The Hartree–Fock weight in phenylborane, from energy moments

Phenylborane, C₆H₇B, is the planar ring C(BH₂)–CH–CH–CH–CH–CH, numbered 1 to 6 in that order, with B7 on C1. The ring atoms lie on a circle in the yz plane, with z pointing from its centre to C1 and numbers increasing from +z towards +y, and outside bonds are radial (120° angles within substituents). Its bonds, and their symmetric copies, are C1–C2 = 1.41, C2–C3 = 1.40, C3–C4 = 1.40, C1–B7 = 1.54, B–H = 1.19 and C–H = 1.09 Å. Ĥ is the Coulomb Hamiltonian of 6 π electrons (42 more are frozen) in 7 orbitals: π₁² π₂² π₃² of Hartree–Fock (RHF) in cc-pVDZ, and the 4 virtual π combinations closest to the STO-3G space. Its rounded integrals define a finite-basis problem, not the continuum one. Energies are in mEh, with totals counted from E(RHF) = −255.979 Eh. The Fock levels are π₁ −502, π₂ −344 (34% on C1), π₃ −338 (26% each on C3 and C5), π₄ 153 (48% on B7), π₅ 237 (26% each on C2 and C6), π₆ 311 (39% on B7) and π₇ 476 (24% on C1). Percentages are uncertified weights of orbitals on atoms and, below, of vectors in excitations i → a of the RHF determinant (only the largest are listed).

ψ is the lowest of 260 ¹A₁ states (in C₂v), with energy E₀. Bound w = |⟨Φ|ψ⟩|², for the RHF determinant Φ, from its Lanczos coefficients a_k (diagonal) and b_k, which encode its energy moments, and a sharp floor under the second level. Bounds are rounded outwards. Widths are taken from the printed bounds; other table entries, intermediate steps and diagnostics use unrounded values.

As exceptions, (V/D)², the share of the variance and the share of the slack come from the printed numbers.

The second ¹A₁ level (82% π₂ → π₄), rounded down, is β = 248. A verified Cholesky factorization of Ĥ − β plus a rank-one term proves that only ψ lies below it (this step needs the whole matrix, and is not timed below). So w is Φ's whole weight below 248. These are the heaviest excitations in ψ, each with the norm V and mean energy D of its part of ĤΦ, and the first-order weight (V/D)² (all uncertified):
excitation | coupling V | energy D | (V/D)² | weight in ψ
π₃² → π₅² | 80 | 665 | 0.014 | 0.016
π₂ π₃ → π₄ π₅ | 74 | 698 | 0.011 | 0.016
π₁ π₃ → π₅ π₇ | 74 | 1193 | 0.0038 | 0.0089
π₂² → π₄² | 50 | 668 | 0.0056 | 0.0076
π₂ π₃ → π₅ π₆ | 62 | 826 | 0.0056 | 0.0074

Their V² make up 47% of the variance, b₁² = 223.89². With a₁ = 0, Cantelli's inequality gives w ≥ 248²/(248² + 223.89²) ≈ 0.550. Next, a₂ = 852.72, so the Ritz values are 426.36 ∓ √(426.36² + 223.89²) = −55.21 and 907.93. As E₀ is below the first, averaging (Ĥ − 907.93)² in Φ gives w ≤ (223.89² + 907.93²)/963.14² ≈ 0.943 (Gauss). For the other side, the pivots of the Lanczos matrix minus β start from d₁ = −248, with d₂ = 852.72 − 248 + 223.89²/248 = 806.8. Closing the chain with a* = β + b₂²/d₂ = 248 + 385.44²/806.8 = 432.1 makes β an eigenvalue, with the levels −78.3, 248 and 1115.2 (Gauss–Radau) and the lowest eigenvector (1, −0.3498, 0.2642). No spectrum with these moments has less weight below β (Chebyshev–Markov–Stieltjes), so w ≥ 1/(1 + 0.3498² + 0.2642²) ≈ 0.838.

Repeating this for 8 steps (0.6 ms to find a_k and b_k), the lowest levels also enclose E₀ (Lehmann, Ritz). The last column uses the uncertified w = 0.91026:
k | a_k | b_k | d_k | a* | E₀ ≥ | E₀ ≤ | w ≥ | w ≤ | width/(1 − w)
1 | 0 | 224 | −248 | 46 | −202.2 | 0 | 0.550 | 1 | 5.0
2 | 853 | 385 | 807 | 432 | −78.4 | −55.2 | 0.838 | 0.943 | 1.2
3 | 1207 | 612 | 775 | 731 | −68.1 | −62.7 | 0.888 | 0.921 | 0.37
4 | 1720 | 658 | 988 | 686 | −65.7 | −64.4 | 0.9042 | 0.9131 | 0.099
5 | 1690 | 584 | 1003 | 588 | −65.04 | −64.84 | 0.9090 | 0.9110 | 0.022
6 | 1808 | 913 | 1219 | 931 | −64.945 | −64.892 | 0.90997 | 0.91055 | 0.0065
7 | 1951 | 1011 | 1020 | 1250 | −64.927 | −64.908 | 0.91016 | 0.91039 | 0.0026
8 | 2204 | 877 | 954 | 1054 | −64.9216 | −64.9160 | 0.910234 | 0.910311 | 0.00086

At k = 3, 67% of the slack is in the lower bound, whose spectrum puts 0.062 at 248. The true second level has 0.0013, and the heaviest excited levels have 0.011 at 440 (24% π₂ → π₇), 0.024 at 455 (22% π₂ π₃ → π₄ π₅) and 0.0076 at 985 (24% π₁ π₃ → π₅ π₇), uncertified. Lowering β to 92 or −2 would leave w ≥ 0.820 or 0.546. Knowing E₀ = −64.92 would give Eckart's w ≥ 248/312.92 ≈ 0.792, and Gordon's w ≤ 1/(1 + (64.92/223.89)²) ≈ 0.923, and then [0.895, 0.913] at k = 2, [0.9069, 0.9107] at k = 3 and [0.90960, 0.91037] at k = 4.